The transverse-field Ising model on a pentagonal trapezohedron, at Γ = 0.5

With Pauli matrices on 12 sites, H = C − Γ Σ Xᵢ and C = Σ J ZᵢZⱼ over 20 bonds:
J = 1 on the path 1–2–…–10, 1–10, 1–11, 2–12, 3–11, 4–12, 5–11, 6–12, 7–11, 8–12, 9–11, 10–12
Bound the lowest energy E₀.

Bounds are rounded outwards (lower ones down, upper ones up), and the values g(b) are rounded down before they are summed. Errors come from the printed bounds.

C is least, −20, in 2 configurations, such as {2,4,6,8,10,11} down. So −20 − 12×0.5 = −26 ≤ E₀ ≤ −20. Give each site half of its bonds' energy, of size at most ½Σ|J|. Xᵢ anticommutes with that, so E₀ ≥ −10×√(0.5² + 1.5²) − 2×√(0.5² + 2.5²) ≥ −20.911.

No off-diagonal element is positive, so E₀ ≥ min Hψ/ψ over configurations, for any ψ > 0 (Barta). Take ψ = r^(C/2) with r = 0.58. If flipping site i raises C by 2bᵢ, then Hψ/ψ = Σ g(bᵢ) with g(b) = −b/2 − 0.5×0.58ᵇ, which is at least −2.533 at b = 5, −1.598 at 3, −0.79 at 1, −0.363 at −1, −1.063 at −3, −5.118 at −5. The worst configuration at each value of C:
C | configurations | down spins of the worst | Hψ/ψ
−20 | 2 | {2,4,6,8,10,11} | 2g(5) + 10g(3) ≥ −21.046
−14 | 20 | {2,4,6,8,11} | g(5) + 8g(3) + 2g(1) + g(−3) ≥ −17.96
−12 | 20 | {1,2,4,6,8,11} | 8g(3) + 2g(1) + 2g(−1) ≥ −15.09
−10 | 24 | {1,3,5,7,9} | g(5) + 5g(3) + 5g(1) + g(−5) ≥ −19.591
−8 | 140 | {2,4,6,11} | g(5) + 5g(3) + 3g(1) + g(−1) + 2g(−3) ≥ −15.382
−6 | 320 | {1,2,4,6,11} | 5g(3) + 3g(1) + 3g(−1) + g(−3) ≥ −12.512
−4 | 490 | {1,3,5,7} | 5g(3) + 3g(1) + 2g(−1) + g(−3) + g(−5) ≥ −17.267
−2 | 660 | {2,4,11} | g(5) + 3g(3) + 2g(1) + 3g(−1) + 3g(−3) ≥ −13.185
0 | 744 | {1,3,5,7,9,11} | 10g(1) + 2g(−5) ≥ −18.136
2 | 660 | {1,3,5} | 3g(3) + 3g(1) + 2g(−1) + 3g(−3) + g(−5) ≥ −16.197
4 | 490 | {2,11} | g(5) + g(3) + 2g(1) + 3g(−1) + 5g(−3) ≥ −12.115
6 | 320 | {1,3,11} | 4g(1) + 5g(−1) + 2g(−3) + g(−5) ≥ −12.219
8 | 140 | {1,3} | 2g(3) + g(1) + 3g(−1) + 5g(−3) + g(−5) ≥ −15.508
10 | 24 | {11} | g(5) + 5g(−1) + 5g(−3) + g(−5) ≥ −14.781
12 | 20 | {1,2} | 2g(1) + 2g(−1) + 8g(−3) ≥ −10.81
14 | 20 | {1} | g(3) + 2g(−1) + 8g(−3) + g(−5) ≥ −15.946
20 | 2 | {} | 10g(−3) + 2g(−5) ≥ −20.866
So Barta's bound is E₀ ≥ −21.046.

The eigenvector certifies −20.46747 ≤ E₀ ≤ −20.46746. It has mean X ≈ 0.16, and weight ≈ 0.93 on the 2 minima of C. Optimized Barta and Rayleigh bounds, with sizes counted after symmetry, and errors from that upper end relative to the 0.46746 that it gains below −20:
  log ψ ∝ C (1 parameter): −21.038 (122%) and −20.380 (19%)
  a weight per bond (2 parameters): −20.881 (88%) and −20.406 (13%)
  + ZᵢZⱼ at distance 2 (5 parameters): −20.491 (5.0%) and −20.453 (3.1%)
  + all ZᵢZⱼ (8 parameters): −20.483 (3.3%) and −20.4588 (1.9%)
  + any function of each bᵢ (12 parameters, 0.2 s): −20.46787 (0.088%) and −20.46705 (0.088%)
Minimizing ⟨H⟩ subject only to ⟨O†O⟩ ≥ 0 needs no enumeration. It gives −20.533 (14%; 26 moments) with O spanned by 1 and single Paulis, −20.533 (14%; 48 moments) with bond ZZ too and −20.46818 (0.15%; 270 moments, 0.7 s) with all bond strings.

The two simple lower bounds at other fields, each retuned:
Γ | anticommutation ≥ | r | Barta ≥ | E₀ ≤
0.25 | −20.24 | 0.49 | −20.31 | −20.11
1 | −23.42 | 0.689 | −23.59 | −21.87
3 | −41.36 | 0.854 | −41.42 | −37.91
10 | −121.74 | 0.9515 | −121.75 | −120.50